The one-dimensional soft-Coulomb model of H₃

Three electrons on a continuous line repel by w(r) = 1/√(r² + 2.25), in atomic units. Fixed nuclei of charges 1, 1 and 1 at x = −3.5, −0.5 and 3.5 attract each with v(x) = −1/√((x + 3.5)² + 2.25) − 1/√((x + 0.5)² + 2.25) − 1/√((x − 3.5)² + 2.25). E is the lowest doublet, and E′ the second doublet. Nuclear repulsion is not included.

Bounds, including those on v, orbital energies and Onsager's cost, are rounded outwards (lower ones down, upper ones up). Gaps and the percentage recovered come from the printed numbers.

Cutting the line at ±16 with Neumann conditions can only lower E, and v ≥ −0.195 outside. With one, two or three electrons out there, their repulsion dropped and the rest bounded as below, the energy is at least −1.775 − 0.195 = −1.970, −1.072 − 2 × 0.195 = −1.462 or −3 × 0.195 = −0.585. So a lower bound for |x| < 16 holds on the whole line, up to −1.970.

At the nuclei, v(−3.5) = −2/3 − 1/√11.25 − 1/√51.25 = −1.104, v(−0.5) = −1/√11.25 − 2/3 − 1/√18.25 = −1.199 and v(3.5) = −1/√51.25 − 1/√18.25 − 2/3 = −1.040. Inside the cuts, orbitals 1 to 4 have energies of at least −1.072, −0.906, −0.762, −0.558. Dropping w gives E ≥ −2 × 1.072 − 0.906 = −3.050.

Onsager: w is positive definite, so the three electrons with countercharges 0.8, 0.9 and 0.8 at −3.5, −0.5 and 3.5 have energy ≥ 0, self-terms included. In place of their repulsion, v becomes −0.2/√((x + 3.5)² + 2.25) − 0.1/√((x + 0.5)² + 2.25) − 0.2/√((x − 3.5)² + 2.25), at a cost of ½(3 + 0.8² + 0.9² + 0.8²)w(0) + 0.72w(3) + 0.72w(4) + 0.64w(7) ≤ 2.170. The new levels inside the cuts give E ≥ −2 × 0.152 − 0.100 − 2.170 = −2.574, recovering 53% of w's effect (about 0.899).

A preliminary trial state gives E ≤ −2.15. Bazley's inequality w ≥ P[P(w + c)⁻¹P]⁻¹P − c holds for any projection P and shift c > 0. If P keeps the orbital products with energy under the cutoff −2.15 + 3c, all others stay at or above −2.15, and a finite matrix gives the bound. Projected singly, the pairs in the orbitals (1,1,2), even or odd under exchange, would trade means for harmonic means:
pair | number | ⟨w⟩ | 1/⟨1/(w + 0.02)⟩ − 0.02
(1,1) even | 1 | 0.451 | 0.391
(1,2) odd | 1.5 | 0.335 − 0.075 ≈ 0.260 | 0.228
(1,2) even | 0.5 | 0.335 + 0.075 ≈ 0.410 | 0.341
First order is about −3.050 + 0.451 + 1.5 × 0.260 + 0.5 × 0.410 ≈ −2.004. The cutoff −2.09 keeps 40 doublets and gives −2.155. The best trial state's main configurations in the first eight orbitals have these uncertified weights.
orbitals | energy | in that matrix's lowest state | in the best trial state
(1,1,2) | −2 × 1.072 − 0.906 = −3.050 | 0.6369 | 0.6242
(1,2,3) | −1.072 − 0.906 − 0.762 = −2.740 | 0.1510 | 0.1555
(1,1,3) | −2 × 1.072 − 0.762 = −2.906 | 0.0904 | 0.0879
(1,1,4) | −2 × 1.072 − 0.558 = −2.702 | 0.0707 | 0.0728
(1,3,4) | −1.072 − 0.762 − 0.558 = −2.392 | 0.0127 | 0.0141
(2,3,3) | −0.906 − 2 × 0.762 = −2.430 | 0.0086 | 0.0091
(1,2,4) | −1.072 − 0.906 − 0.558 = −2.536 | 0.0053 | 0.0059
all others | – | 0.0244 | 0.0305

Rayleigh–Ritz with walls at ±16 gives upper bounds, and gaps are relative to w's effect, 0.899.
c | cutoff | Neumann states | lower | upper | gap | time
0.02 | −2.09 | 40 | −2.1543 | −2.1466 | 0.86% | 30 ms
0.15 | −1.7 | 118 | −2.1523 | −2.1510 | 0.14% | 50 ms
0.3 | −1.25 | 298 | −2.15178 | −2.15136 | 0.047% | 80 ms
0.7 | −0.05 | 1284 | −2.151526 | −2.151466 | 0.0067% | 0.80 s
So −2.151526 ≤ E ≤ −2.151466. The trial state has ⟨Σw⟩ ≈ 0.774 and largest natural occupations 1.881, 1.000, 0.109, 0.007, with 1.03, 0.98 and 0.99 electrons nearest to x = −3.5, −0.5 and 3.5.

The same method encloses the other state.
state | bound without w (inside the cuts) | main orbitals and weight | lower | upper | minus E
second doublet | −2.906 | (1,2,2), 51% | −2.077342 | −2.077261 | [0.074124, 0.074265]

Moving the three nuclei gives:
spacings | nuclear repulsion | that plus E | E′ − E
2, 3 | w(2) + w(3) + w(5) = 0.8897 | [−1.48795, −1.48764] | [0.12655, 0.12724]
2.5, 3.5 | w(2.5) + w(3.5) + w(6) = 0.7673 | [−1.48981, −1.48959] | [0.09838, 0.09941]
3, 4 | w(3) + w(4) + w(7) = 0.6719108 | [−1.479616, −1.479555] | [0.074124, 0.074265]
3.5, 4.5 | w(3.5) + w(4.5) + w(8) = 0.5963 | [−1.46548, −1.46521] | [0.05239, 0.05306]
4.5, 5.5 | w(4.5) + w(5.5) + w(10) = 0.4851 | [−1.44115, −1.44105] | [0.02162, 0.02190]
So along this path the total has a local minimum between (2, 3) and (3, 4).